Quantum Max Cut on a polyhedron of 12 triangles and 3 quadrilaterals

On 11 qubits, hᵢⱼ = (1 − SWAPᵢⱼ)/2 projects on a singlet. Bound the top eigenvalue λ of Σ hᵢⱼ over the 24 edges 1–2, 1–4, 1–6, 2–3, 2–6, 2–7, 2–9, 2–10, 3–4, 3–10, 4–5, 4–6, 4–10, 4–11, 5–6, 5–8, 6–7, 6–8, 7–8, 8–9, 8–10, 8–11, 9–10, 10–11.

Bounds are rounded outwards (lower ones down, upper ones up). Percentages come from the printed bounds, and the share of λ that the matching achieves is rounded down.

Any state's score bounds λ from below. A maximum cut, {1,3,5,6,7,9,10,11} | {2,4,8}, misses 1–6, 3–10, 5–6, 6–7, 9–10, 10–11, and scores 18/2 as a product state. Singlets on the matching 1–2, 4–11, 5–8, 6–7, 9–10 leave 1/4 on the other edges, and score 5 + 19/4 = 9.75.

From above, a star of d edges has Σh ≤ (d+1)/2, so the positive parts of 2⟨h⟩ − 1 form a fractional matching. Its dual, yᵢ + yⱼ ≥ 1 with y = 1 on {2,4,6,8,10} (0 elsewhere), gives λ ≤ (24 + 5)/2 = 14.5.

Squares of Hermitian operators are nonnegative, and expand by h² = h and {hᵢⱼ, hᵢₖ} = (hᵢⱼ + hᵢₖ − hⱼₖ)/2. Images are under the 12 symmetries generated by (2 4)(5 7)(9 11), (1 3)(5 11)(6 10)(7 9) and (1 7)(3 9)(4 8).
  (5 − 2(h₁,₂ + h₂,₃ + h₂,₇ + h₂,₉))² = 25 − 10(h₁,₂ + h₂,₃ + h₂,₇ + h₂,₉) − 2(h₁,₃ + h₁,₇ + h₁,₉ + h₃,₇ + h₃,₉ + h₇,₉), weight 3, 3 images
  (3 − 2(h₁,₂ + h₁,₆ + h₂,₆))² = 9 − 6(h₁,₂ + h₁,₆ + h₂,₆), weight 5, 12 images
The weighted sum is ≥ 0, with constant 3×3×25 + 12×5×9 = 765. Dropping non-edges, each coefficient of −h should reach 60:
  12 edges like 1–2: 3×10 + 5×6 = 60
  1–6, 3–10, 5–6, 6–7, 9–10, 10–11: 2×5×6 = 60
  2–6, 2–10, 4–6, 4–10, 6–8, 8–10: 2×5×6 = 60
So λ ≤ 765/60 = 12.75.

Diagonalization certifies 11.57238 ≤ λ ≤ 11.57239. Measured from the lower end, the stars are 25% off and these squares 10%. At level k of a hierarchy, a semidefinite program finds the best sum of squares of degree-k polynomials in Paulis or swaps:
  Pauli level 1 (10 moments): λ ≤ 16.1251, 39% off
  swap level 1 (116 moments): λ ≤ 11.7878, 1.9% off
  Pauli level 2 (116 moments, 0.1 s): λ ≤ 11.6874, 0.99% off
  swap level 1 plus products of two edges (633 moments, 2 s): λ ≤ 11.57239, <0.001% off

Uncertified ⟨h⟩ at swap level 1 (in brackets, the top eigenstate), for one edge of each symmetry class: 0.57 (0.58) on 1–2, 0.60 (0.65) on 1–6, 0.24 (0.12) on 2–6.

Total spin 11/2 scores 0. For each lower total spin S, the top eigenvalue, and its bound from swap level 1 with ⟨hS²⟩ = S(S+1)⟨h⟩ imposed:
  S = 9/2, irrep [10,1], dimension 11 − 1 = 10: x/2 ≈ 4.309, where x² − 15x + 55 = 0; bound 4.310
  S = 7/2, irrep [9,2], dimension 55 − 11 = 44: 7.780; bound 7.865
  S = 5/2, irrep [8,3], dimension 165 − 55 = 110: 10.490; bound 10.538
  S = 3/2, irrep [7,4], dimension 330 − 165 = 165: 11.117; bound 11.415
  S = 1/2, irrep [6,5], dimension 462 − 330 = 132: 11.572; bound 11.697
Only S = 1/2 has a bound reaching λ.

By the printed squares alone, the matching achieves 9.75/12.75 ≥ 76.4% of λ.